Lower bounds from smaller clusters, for charges (−2, +5, −1, −1, −1) of masses (10, 2, 1, 1, 1) in a plane

Five point charges move in a continuous plane, with H = Σ pᵢ²/2mᵢ + Σᵢ<ⱼ qᵢqⱼ/rᵢⱼ and ħ = 1. Particles 1 to 5 have charges −2, +5, −1, −1, −1 and masses 10, 2, 1, 1, 1. E is the bottom of the spectrum, at zero total momentum. No exclusion principle is imposed, as if identical particles were bosons or all had different internal states. Labels such as 12 name groups of particles. Bound E by splitting H.

Bounds are rounded outwards (lower ones down, upper ones up). Gaps, and percentages of them, come from the printed numbers.

If H is split into pieces, E is at least the sum of their ground energies. An attraction −g/r with kinetic energy νk²/2, where the momentum k is conjugate to the separation, has the ground energy −2g²/ν. An isolated pair has ν = 1/mᵢ + 1/mⱼ:
attracting pairs | g | ν | energy alone
12 | 10 | 0.6 | −333.3
23, 24, 25 | 5 | 1.5 | −100/3

Drop the repulsions (13, 14, 15, 34, 35, 45) and divide each particle's kinetic energy equally among its attractions. Rounded down, the pairs get ν₁₂ = 0.225; ν₂₃ = ν₂₄ = ν₂₅ = 1.125, so E ≥ −2[100/0.225 + 3 × 25/1.125] ≥ −1022.3. Better, particle 2 gives all to 12. Then ν₁₂ = 0.6; ν₂₃ = ν₂₄ = ν₂₅ = 1, and E ≥ −2[100/0.6 + 3 × 25/1] ≥ −483.4.

At zero total momentum p₁ can be eliminated, and any combination Σcₙpₙ with cⱼ − cᵢ = 1 (and c₁ = 0) is conjugate to the separation of i and j. A semidefinite program picks
k₁₂ = p₂ + 0.263p₃ + 0.263p₄ + 0.263p₅, ν₁₂ = 0.591
k₂₃ = −0.048p₂ + 0.952p₃ + 0.026p₄ + 0.026p₅, ν₂₃ = 1.164
k₂₄ = −0.048p₂ + 0.026p₃ + 0.952p₄ + 0.026p₅, ν₂₄ = 1.164
k₂₅ = −0.048p₂ + 0.026p₃ + 0.026p₄ + 0.952p₅, ν₂₅ = 1.164
To three decimals, Σνk² is 0.599p₂² + 1.097p₃² + 1.097p₄² + 1.097p₅² + 0.199p₂·p₃ + 0.199p₂·p₄ + 0.199p₂·p₅ + 0.199p₃·p₄ + 0.199p₃·p₅ + 0.199p₄·p₅, and twice the kinetic energy is 0.6p₂² + 1.1p₃² + 1.1p₄² + 1.1p₅² + 0.2p₂·p₃ + 0.2p₂·p₄ + 0.2p₂·p₅ + 0.2p₃·p₄ + 0.2p₃·p₅ + 0.2p₄·p₅. Unrounded, the latter minus the former is positive semidefinite. So E ≥ −2[100/0.591 + 3 × 25/1.164] ≥ −467.3.

A triple can also keep part of a repulsion. Each takes a positive part of the kinetic form, which fixes its three ν (rounded here, with their shares of the isolated values; the rest of each is spent in triples that lack that pair). Its energy is at least inf (hφ)/φ for its Hamiltonian h and any φ > 0 (Barta). Here log φ is a polynomial of 255 terms in compactified distances, and Bernstein expansions verify the infimum. With optimized shares:
123 (and likewise 124, 125): potential −(10/3)/r₁₂ − 2.7/r₂₃ + 2/r₁₃, with ν₁₂ = 0.1998 (33%), ν₂₃ = 0.5398 (36%), ν₁₃ = 0.3298 (30%). Its pair 12 alone would have −111.2, and the triple is above −115.33.
234 (and likewise 235, 245): potential −1.15/r₂₃ − 1.15/r₂₄ + 1/r₃₄, with ν₂₃ = 0.3808 (25%), ν₂₄ = 0.3808 (25%), ν₃₄ = 0.5526 (28%). Its pair 23 alone would have −6.95, and the triple is above −8.35.
So E ≥ −3 × 115.33 − 3 × 8.35 ≥ −371.1.

From above, 300 correlated Gaussians give E ≤ −365.6, in ball arithmetic. Relative to that energy:
pieces | E ≥ | gap | seconds
pairs, equal shares | −1022.3 | 180% | –
pairs, tuned shares | −483.4 | 32% | –
pairs, mixed momenta | −467.3 | 28% | 0.03
triples | −371.1 | 1.5% | 74
Thus −371.1 ≤ E ≤ −365.6, from the row for triples. Triples close 95% of the gap that pairs leave.

The rest is uncertified. The triples' own trial energies add up to −368.2, so up to about 53% of their gap comes from bounding them, and the rest from the splitting. With the repulsions dropped, the best triples would give about −462. In the Gaussian state the repulsion is 49.4 (13, 14, 15) and 13.7 (34, 35, 45), or 62% of the pairs' gap of 101.7. Each triple's mean in that state exceeds its bound. The last column is the loss, relative to |E|, of the best splitting without that triple and its copies.
triple | mean | excess, over all copies | loss without it
123 (×3) | −114.02 | 3.93 | 19%
234 (×3) | −7.86 | 1.47 | 4.1%

The relaxations' optimal ⟨1/r⟩, beside the Gaussian state's:
pairs | coupling | pairs' optimum | triples' optimum | Gaussians
12 | −10 | 67.7 | 66 | 66.7
13, 14, 15 | +2 | dropped | 8.3 | 8.24
23, 24, 25 | −5 | 17.2 | 9.0 | 8.52
34, 35, 45 | +1 | dropped | 4.1 | 4.55